Temple and Schur bounds for Cr₅ as a four-armed star

All 5 sites are Cr³⁺ (s = 3/2). H = Σ J Sᵢ·Sⱼ over 4 bonds (model values, cm⁻¹):
J = 8 on 1–2, 1–4, 1–5
J = 6 on 1–3
Bound E(S), the lowest energy of total spin S, and find the ground state's spin.

Bounds are rounded outwards (lower ones down, upper ones up), and the squared elements w and the terms of Schur's sum are rounded up. Errors and differences come from the printed numbers.

With S(…) summing spins, H is H₀ = 8 S₁·S(2,3,4,5) plus V = −2 S₁·S₃. If S(2,5), S(2,4,5) and S(2,3,4,5) have spins a, b and c, H₀ has Kambe's levels ε = −4 c(c+1) + 4 S(S+1) − 15. Also −2 S₁·S₃ ≥ −2×(3/2)×(3/2) = −4.5.

By Weyl, a sector's nth level is at least its nth ε − 4.5; ρ is this bound for n = 2. Its first Kambe state has ⟨H⟩ = η ≥ E, where each bond of V adds J × projection factors × the dot product of the groups it joins. V's squared elements w to other states follow from 6j symbols, and only nonzero ones are listed. Temple gives E ≥ η − Σw/(ρ − η) if η < ρ. The Schur complement gives E ≥ L if L < ρ and Σ w/(ε − 4.5 − L) ≤ η − L.

S = 9/2, 20 multiplets: (a, b, c) = (3, 9/2, 6) at ε = −84, (2, 7/2, 5) at −36, (3, 7/2, 5) at −36, (3, 9/2, 5) at −36, …
  η = −84 − 2×(1/4)×(−21/2) = −78.75, and ρ = −40.5.
  To (3, 9/2, 5) at −36: w = 2²×1053/704 < 5.98296
  Temple: E ≥ −78.75 − 5.98296/38.25 ≥ −78.907.
  Schur: L = −78.906 works, as 5.98296/38.406 ≤ 0.155782 ≤ 0.156.

S = 7/2, 30 multiplets: (a, b, c) = (2, 7/2, 5) at ε = −72, (3, 7/2, 5) at −72, (3, 9/2, 5) at −72, (1, 5/2, 4) at −32, …
  η = −72 − 2×(3/10)×(−9) = −66.6. The lowest ε is degenerate, so Weyl's E ≥ −76.5 stands.

Diagonalization certifies −78.885804 ≤ E(9/2) ≤ −78.885803. Errors from that upper end, relative to η − E ≈ −78.75 + 78.885803 = 0.135803, with Schur and Ritz keeping the lowest Kambe states exactly:
  Weyl: ≥ −88.5 (7080%)
  Temple: ≥ −78.907 (16%)
  1 state: ≥ −78.906 (15%), ≤ −78.75 (100%)
  4 states: ≥ −78.885835 (0.024%), ≤ −78.88525 (0.41%)
  10 states: ≥ −78.885804 (<0.01%), ≤ −78.885802 (<0.01%)
With the true second level, about −34.8980, in place of ρ, Temple's formula would give −78.75 − 5.98296/43.852 ≈ −78.88644, an error of 0.47%.

For other spins Weyl gives E(5/2) ≥ −64.5 from (1, 5/2, 4), E(3/2) ≥ −52.5 from (0, 3/2, 3), E(11/2) ≥ −44.5 from (3, 9/2, 6), and no less for the rest. So S = 9/2 is lowest, by between −76.5 + 78.885803 = 2.385803 and −66.6 + 78.885804 = 12.285804 cm⁻¹.